A Delsarte–Yudin test of the axes through an eigenspace embedding of the block graph of a Steiner system S(2, 3, 25) as a ground state of 1/(r² + 2) on ℝP²³

N = 100 undirected axes in ℝ²⁴ act as classical particles. Two at an angle θ have the distance r = sin θ. The energy E sums 1/(r² + 2) over all 4950 pairs, and E₀ is its minimum. The candidate is the axes through the vertices of the block graph of a Steiner system S(2, 3, 25), which is distance-regular with intersection array {33, 18; 1, 9}, projected on the eigenspace 8 of its adjacency matrix and normalized.

Bounds are rounded outwards (lower ones down, upper ones up). Unlike other decimals, differences from a bound (also as percentages) use its printed value.

A vertex has 33, 66 others at graph distances 1, 2. The eigenvalue equation for the inner products t_i at distance i reads 33t₁ = 8, 1 + 14t₁ + 18t₂ = 8t₁, so they are 8/33, −3/22. Their squares sum to 25/6 over all vertices, which confirms the dimension 100/(25/6) = 24. For axes these inner products are squared.

With t = cos²θ, a pair has f(t) = 1/(3 − t). The zonal polynomials of ℝP²³ are P₁ = (24t − 1)/23, P₂ = (728t² − 156t + 3)/575, P₃ = (1792t³ − 840t² + 84t − 1)/1035, … Decimals are calculated from unrounded values, and then rounded.
t | partners n | f | P₁ | P₂ | P₃
9/484 | 66 | 484/1443 | −67/2783 | 411/673486 | 0.00027348
64/1089 | 33 | 1089/3203 | 149/8349 | −0.0063542 | 0.0013518
So E/N = ½ Σ n f = 16.67850404. The candidate's structure factors S_k = 1 + Σ n P_k are S₁ = 0, S₂ = 686525/826551, S₃ = 1.0627, so it's a 1-design. Any configuration's S_k are sums of squares, and for h = Σ c_k P_k,
2E/N = 100c₀ − h(1) + Σ n (f − h) + Σ_(k≥1) c_k S_k.
A bound needs h ≤ f and c₁, c₂, … ≥ 0.

Interpolating f at its own 9/484, 9/484, 64/1089, 64/1089 gives Newton coefficients 484/1443, 0.1125014347, 0.03824978534, 0.01300468818, and h = 0.3381520466 + 0.1147484301 P₁ + 0.03404016452 P₂ + 0.007511078272 P₃. It proves E₀/N ≥ 16.66037, and misses the candidate by (c₂S₂ + c₃S₃)/2 ≈ 0.0181.

With S₁ = 0 the 99 partners have the mean t = 19/594, so Jensen's inequality suggests a tangent nearby. At t = 1/30, f = 30/89 and f′ = 900/7921, so the tangent is h = 5355/15842 + (1725/15842) P₁. The slack f − h = (900/7921)(t − 1/30)²/(3 − t) is nonnegative on [0, 1). Hence E₀/N ≥ (100c₀ − h(1))/2 = (100 × 5355/15842 − 3540/7921)/2, and
16.677818 ≤ E₀/N ≤ 16.678505.

These bounds differ by 0.000687, which is 1.1% of the 0.0600 saved over random positions. Of the slack, 39.8% comes from t = 9/484 and 60.2% from t = 64/1089. The candidate is not a ground state: numerical descent reaches a verified E/N ≤ 16.678201, which is below the candidate's E/N by 0.000303, or 44% of the gap. So 16.677818 ≤ E₀/N ≤ 16.678201.